Pairing of 21 active neutrons in orbits of a spherical Nilsson potential: quasi-spin bounds

Above a frozen core, the model keeps five levels (1p3/2, 0f5/2, 1p1/2, 0g9/2, 1d5/2) at ε = 0, 0.7, 1.4, 4.4, 7.7 MeV, with room for 2, 3, 1, 5, 3 time-reversed pairs. Of the 21 neutrons, one in 1p3/2 stays unpaired (seniority 1), and its fixed energy 0 is left out. With p_j pairs in level j, and S₊ = Σ S_j₊ creating a pair in any state,
H = 1.4 p₂ + 2.8 p₃ + 8.8 p₄ + 15.4 p₅ − G S₊S₋, G = 0.3 MeV.
Bound the lowest energy E in this sector.

Bounds are rounded outwards (lower ones down, upper ones up), and the terms that go into them to the safe side. Gaps come from the printed numbers, unless stated otherwise.

Blocking leaves Ω = 1, 3, 1, 5, 3 places for 10 pairs. The levels are quasi-spins 1/2, 3/2, 1/2, 5/2, 3/2, with S_j₊S_j₋ = p_j(Ω_j − p_j + 1). The Fermi sea p = (1, 3, 1, 5, 0) gives E ≤ 51 − 0.3·(1·1 + 3·1 + 1·1 + 5·1) = 48. The total quasi-spin is ≤ 13/2, so its Casimir gives S₊S₋ ≤ 10·4 = 40 and E ≥ 51 − 0.3·40 = 39. The state φ that attains 40 fills each level to 10/13, and has energy (10/13)·97.2 − 12 ≤ 62.770.

Barta. No off-diagonal element of H is positive, so E is at least the least local energy Hψ/ψ of any ψ > 0. With the amplitude Π x_j^p_j on each placement of the 10 pairs, Hψ/ψ = Σ 2ε_j p_j − G[10 + (Σ p_j/x_j)(Σ (Ω_j − p_j) x_j)]. For x = 1, 0.915, 0.832, 0.472, 0.0759, the five lowest of the 25 fillings p and the highest are
(1, 3, 1, 2, 3): 70.8 − 0.3·(10 + 49.2436·1.416) ≥ 46.881
(0, 2, 0, 5, 3): 93 − 0.3·(10 + 52.3048·2.747) ≥ 46.895
(0, 1, 1, 5, 3): 94.4 − 0.3·(10 + 52.4138·2.83) ≥ 46.900
(1, 3, 1, 5, 0): 51 − 0.3·(10 + 16.0739·0.2277) ≥ 46.901
(1, 1, 0, 5, 3): 91.6 − 0.3·(10 + 52.2119·2.662) ≥ 46.903
(0, 3, 1, 5, 1): 66.4 − 0.3·(10 + 28.2491·1.1518) ≥ 53.638
So E ≥ 46.881.

Two-level pieces. Write H as a sum of four pieces, each with one step of the spectrum and a share of G, so that E is at least the sum of their minima. With q pairs above level k, a piece is tridiagonal in q, for two quasi-spins that Perron–Frobenius makes maximal.
k | piece | quasi-spins | q | lowest ≥
1 | 1.4 q − 0.0003 S₊S₋ | 1/2, 6 | 9 to 10 | 12.5888
2 | 1.4 q − 0.0003 S₊S₋ | 2, 9/2 | 6 to 9 | 8.3915
3 | 6 q − 0.0003 S₊S₋ | 5/2, 4 | 5 to 8 | 29.9924
4 | 6.6 q − 0.2991 S₊S₋ | 5, 3/2 | 0 to 3 | −3.7974
Piece 1 has diagonal (12.5889, 13.991) and off-diagonal −0.0003·(√30). Shifted by −12.5888, its pivots are 0.000100, 1.4 > 0.
Piece 2 has diagonal (8.3916, 9.7919, 11.1934, 12.5961) and off-diagonal −0.0003·(√84, √96, √54). Shifted by −8.3915, its pivots are 0.000100, 1.32, 2.80, 4.2 > 0.
Piece 3 has diagonal (29.9925, 35.9922, 41.9931, 47.9952) and off-diagonal −0.0003·(√90, √112, √72). Shifted by −29.9924, its pivots are 0.000100, 5.92, 12.0, 18 > 0.
Summing all four, E ≥ 47.175.

Pair vibrations (RPA). Close the lowest four levels, with ten pairs and energy 51. Let b = S_j₋/√Ω_j above and S_j₊/√Ω_j below. Then b†b is at most the number of excitations and [b, b†] ≤ 1, so Bogoliubov's sum of squares for true bosons, if stable, still bounds H from below. The modes solve
1/z + 3/(z − 1.4) + 1/(z − 2.8) + 5/(z − 8.8) + 3/(15.4 − z) = 1/0.3.
At z = 11.1722 the left side is at most 0.08951 + 0.30700 + 0.11945 + 2.10775 + 0.70959 < 1/0.3, so this chemical potential is stable, and the roots below that are ≤ 0.1539, 2.0415, 3.2786 and 11.1722. Their shifts from the closed levels give the zero-point energy, so E ≥ 51 − (0.1539 − 0) − (2.0415 − 1.4) − (3.2786 − 2.8) − (11.1722 − 8.8) ≥ 47.353.

Cauchy–Schwarz. Here the hole ordering S₊S₋ = S₋S₊ + 7 does better. With weights w = 0.02009, 0.0665, 0.02472, 0.24453, 0.64416 of sum 1, S₋S₊ ≤ Σ S_j₋S_j₊/w_j, so H ≥ Σ f_j(p_j) − 2.1 with convex f_j:
f₁ = −(0.3/0.02009)(p + 1)(1 − p), increments 14.933
f₂ = 1.4 p − (0.3/0.0665)(p + 1)(3 − p), increments −3.111, 5.911, 14.934
f₃ = 2.8 p − (0.3/0.02472)(p + 1)(1 − p), increments 14.936
f₄ = 8.8 p − (0.3/0.24453)(p + 1)(5 − p), increments 5.119, 7.573, 10.027, 12.481, 14.934
f₅ = 15.4 p − (0.3/0.64416)(p + 1)(3 − p), increments 14.934, 15.866, 16.797
The 10 smallest increments end at 14.934 (next: 14.936) and give p = (1, 3, 0, 5, 1), so E ≥ 0 + 4.2 − 12.136 + 44 + 13.5371 − 2.1 ≥ 47.5011.

The projected BCS state (S₁₊ + 0.91 S₂₊ + 0.82 S₃₊ + 0.42 S₄₊ + 0.031 S₅₊)¹⁰|blocked⟩/10! has a squared norm of about 7.18×10⁻⁵, the t¹⁰ coefficient of (1 + t) (1 + 0.8281 t)³ (1 + 0.6724 t) (1 + 0.1764 t)⁵ (1 + 0.000961 t)³. It has ⟨p⟩ ≈ 0.997, 2.99, 0.996, 4.92, 0.0928 and, from unrounded values, Σ 2ε_j⟨p_j⟩ ≤ 51.73296 and ⟨S₊S₋⟩ ≥ 14.02099, so E ≤ 51.73296 − 0.3·14.02099 ≤ 47.5267. Barta's least and greatest local energies Hψ/ψ for a converged ψ > 0 (25 components, 10 ms) give 47.5186 ≤ E ≤ 47.5187, with ⟨p⟩ ≈ 0.997, 2.99, 0.996, 4.92, 0.0960. That upper bound is a gain of 0.4813 MeV on the sea, of which this projected state misses 1.7%.

The column G = 0.3 gives the gap from each lower bound above to 47.5187, as a share of that gain. The other two use their own gains, and retuned, unrounded bounds.
method | G = 0.075 | G = 0.3 | G = 1.2 | time
Casimir | 10728% | 1770% | 112% | <1 ms
Barta | 187% | 132% | 5.9% | 30 ms
two-level pieces | 42% | 71% | 11% | 0.1 s
bosons | 2.4% | 34% | 48% | 90 ms
Cauchy–Schwarz | 0.058% | 3.7% | 31% | 90 ms